(A + E)⊗e pseudo-Jahn–Teller model with anharmonicity: bounds on ⟨N⟩

A level |s⟩ (σz = −1) and two degenerate levels |i⟩ (σz = +1) are mixed by two degenerate vibrations aᵢ. Their number of quanta, N = Σaᵢ†aᵢ, has no cut-off, and in units of one quantum
H = N + 0.5σz + 0.05N(N − 1) + 0.6Σᵢ(|s⟩⟨i| + |i⟩⟨s|)(aᵢ + aᵢ†).
Enclose ⟨N⟩ in the lowest of the states that H connects to |s⟩ with no quanta.

Bounds are rounded outwards (lower ones down, upper ones up), and pivots are rounded down. Widths come from the printed numbers.

Rotations and reflections leave one state for each N: (Σaᵢ†²)ʲ on the starting state for N = 2j, and Σaᵢ†|i⟩⟨s| on that for N = 2j+1. Raising an |s⟩ state gives Σaᵢaᵢ† = N + 2 as the squared norm, and lowering it gives N. In this chain d(n) = ⟨n|H|n⟩ and β(n) = ⟨n−1|H|n⟩², counting sites from 0.
d(2j) = 2j − 0.5 + 0.05(2j)(2j−1) = 0.2j² + 1.9j − 0.5, β(2j) = 0.36(2j).
d(2j+1) = (2j+1) + 0.5 + 0.05(2j+1)(2j) = 0.2j² + 2.1j + 1.5, β(2j+1) = 0.36(2j+2).
Thus d = −0.5, 1.5, 1.6, 3.8, 4.1, 6.5, 7, 9.6, … and β = 0, 0.72, 0.72, 1.44, 1.44, 2.16, 2.16, 2.88, ….

The lowest state is a trial state for H + εN, whose lowest level therefore obeys E(ε) ≤ E(0) + ε⟨N⟩. So E(0) is needed from above, and E(±ε) from below. The state ψ = (100, −42, 17, −5, 1) has Σψ² = 12079 and Σdψ² = −5000 + 2646 + 462.4 + 95 + 4.1 = −1792.5, and the links subtract 2(4200√0.72 + 714√0.72 + 85√1.44 + 5√1.44) ≥ 8555.3, so ⟨H⟩ ≤ (−1792.5 − 8555.3)/12079 ≤ −0.8566. Its own value of N, (1764 + 578 + 75 + 4)/12079 ≈ 0.200, is no bound.

For ε = 0.05, d(2j) = 0.2j² + 2j − 0.5 and d(2j+1) = 0.2j² + 2.2j + 1.55. For any weight q > 0, a link can lower the energy by at most qψ(n)² + (β/q)ψ(n−1)², by a completed square. So H ≥ diag R, with R(n) = d(n) − q(n) − β(n+1)/q(n+1) and q(0) = 0. The weights q(2j) = 2j and q(2j+1) = 2j+2 give
R(2j) = 0.2j² + 2j − 0.5 − 2j − 0.36 = 0.2j² − 0.86,
R(2j+1) = 0.2j² + 2.2j + 1.55 − (2j+2) − 0.36 = 0.2j² + 0.2j − 0.81.
Beyond site 4, R(n) ≥ R(5) = 0.39 ≥ x = −0.8473, so there the pivots of H − x, eliminated inwards by p(n) = d(n) − x − β(n+1)/p(n+1), are at least q(n). From q(5) = 6, rounding down:
p(4): 5.1473 − 2.16/6 → 4.7873
p(3): 4.7973 − 1.44/4.7873 → 4.4965
p(2): 2.5473 − 1.44/4.4965 → 2.227
p(1): 2.3973 − 0.72/2.227 → 2.0739
p(0): 0.3473 − 0.72/2.0739 → 0.0001
All are positive, so E(0.05) ≥ −0.8473.

For ε = −0.05, d(2j) = 0.2j² + 1.8j − 0.5 and d(2j+1) = 0.2j² + 2j + 1.45. The same q gives R(2j) = 0.2j² − 0.2j − 0.86 and R(2j+1) = 0.2j² − 0.91. Beyond site 4, R(n) ≥ R(5) = −0.11 ≥ x = −0.8673, and from q(5) = 6:
p(4): 4.7673 − 2.16/6 → 4.4073
p(3): 4.5173 − 1.44/4.4073 → 4.1905
p(2): 2.3673 − 1.44/4.1905 → 2.0236
p(1): 2.3173 − 0.72/2.0236 → 1.9614
p(0): 0.3673 − 0.72/1.9614 → 0.0002
So E(−0.05) ≥ −0.8673.

Hence ⟨N⟩ ≥ (−0.8473 + 0.8566)/0.05 = 0.186 and ⟨N⟩ ≤ (−0.8566 + 0.8673)/0.05 = 0.214. With more digits in the energies, and ⟨N⟩ ≈ 0.199 as the scale:
last site kept | ε | lower | upper | width/⟨N⟩
2 | ±0.1 | 0.11 | 0.29 | 0.90
2 | ±0.01 | −0.54 | 0.93 | 7.4
2 | ±0.001 | −7.2 | 7.6 | 74
4 | ±0.1 | 0.185 | 0.215 | 0.15
4 | ±0.01 | 0.193 | 0.205 | 0.060
4 | ±0.001 | 0.158 | 0.240 | 0.41
8 | ±0.1 | 0.185 | 0.215 | 0.15
8 | ±0.01 | 0.1975 | 0.2004 | 0.015
8 | ±0.001 | 0.19881 | 0.19910 | 0.0015

The curvature −E″(0) ≈ 0.28 adds about 0.28|ε| to the width at small ε, while errors in the energies are divided by |ε|. From the row with last site 8 and ε = ±0.001, 0.19881 ≤ ⟨N⟩ ≤ 0.19910.